Bazley's bounds for two particles in a three-dimensional trap, with van der Waals repulsion

Two particles in ℝ³ have H = ½(p₁² + p₂² + r₁² + r₂²) + V in oscillator units, with V = 500/r⁶ at distance r. E is the lowest level with relative angular momentum 3 (as for polarized fermions) and an unexcited centre of mass.

Bounds are rounded outwards (lower ones down, upper ones up). Gaps and other percentages come from the printed numbers.

Write the state as f(r) times the free r³ exp(−r²/4). On f, H = 6 + K + V, and means ⟨…⟩ have the weight r⁸ exp(−r²/2). Here Krᵏ = k rᵏ − k(k + 7) rᵏ⁻², so Kr² = −18 + 2r². ⟨Krᵏ⟩ = 0 gives ⟨r⁻⁶⟩ = 1/105, ⟨r⁻⁴⟩ = 1/35, ⟨r⁻²⟩ = 1/7, ⟨r²⟩ = 9, ⟨r⁴⟩ = 99, ⟨r⁶⟩ = 1287, ⟨r⁸⟩ = 19305 and ⟨r¹⁰⟩ = 328185.

K has eigenfunctions f₀ = 1 and f₁ = 1 − (1/9)r², at 0 and 2, and ⟨f₁²⟩ = ⟨1 − (2/9)r² + (1/81)r⁴⟩ = 1 − 2 + 11/9 = 2/9. If P projects on the first n, Schwarz's inequality gives Bazley's V ≥ P(PV⁻¹P)⁻¹P. K plus this smaller operator is an n × n matrix with all other levels untouched, so its levels are lower bounds. V⁻¹ = r⁶/500 needs
⟨f₀|r⁶|f₀⟩ = ⟨r⁶⟩ = 1287
⟨f₀|r⁶|f₁⟩ = ⟨r⁶ − (1/9)r⁸⟩ = 1287 − 2145 = −858
⟨f₁|r⁶|f₁⟩ = ⟨r⁶ − (2/9)r⁸ + (1/81)r¹⁰⟩ = 1287 − 4290 + 12155/3 = 3146/3.
Normalized, V⁻¹ ≈ [[2.574, −3.640], [−3.640, 9.438]], which is inverted before rounding.
n = 1 gives the level 500/1287 ≈ 0.389 < 2, so E − 6 ≥ 0.388.
For n = 2, inverting and adding K gives [[0.8547, 0.3297], [0.3297, 2.2331]], with lowest eigenvalue 1.5439 − √(0.6892² + 0.3297²) ≈ 0.780 < 4, so E − 6 ≥ 0.779.

From above, ⟨1/r⁶ − (1/9)/r⁴⟩ = 1/105 − 1/315 = 2/315 and ⟨1/r⁶ − (2/9)/r⁴ + (1/81)/r²⟩ = 1/105 − 2/315 + 1/567 = 2/405 give the Ritz matrix [[4.7619, 6.7344], [6.7344, 13.1111]], with lowest eigenvalue 8.9365 − √(4.1746² + 6.7344²) ≈ 1.013. Here are the bounds on E − 6, with gaps relative to V's shift of this level, about 0.978.
n | lower | upper | gap
1 | 0.388 | 4.762 | 447%
2 | 0.779 | 1.014 | 24%
4 | 0.967 | 1.003 | 3.7%
8 | 0.9739 | 0.9793 | 0.55%
16 | 0.97819 | 0.97846 | 0.028%
32 | 0.978276 | 0.978288 | 0.0012%
The last step divides the gap by 0.028/0.0012 ≈ 23, and 47% of the rest is the lower bound's, measured from the middle of the final enclosure. Inner projections and Rayleigh–Ritz on 24 powers of r, odd ones included (0.23 s), give 0.97828152 ≤ E − 6 ≤ 0.97828179. Altogether 6.97828152 ≤ E ≤ 6.97828179.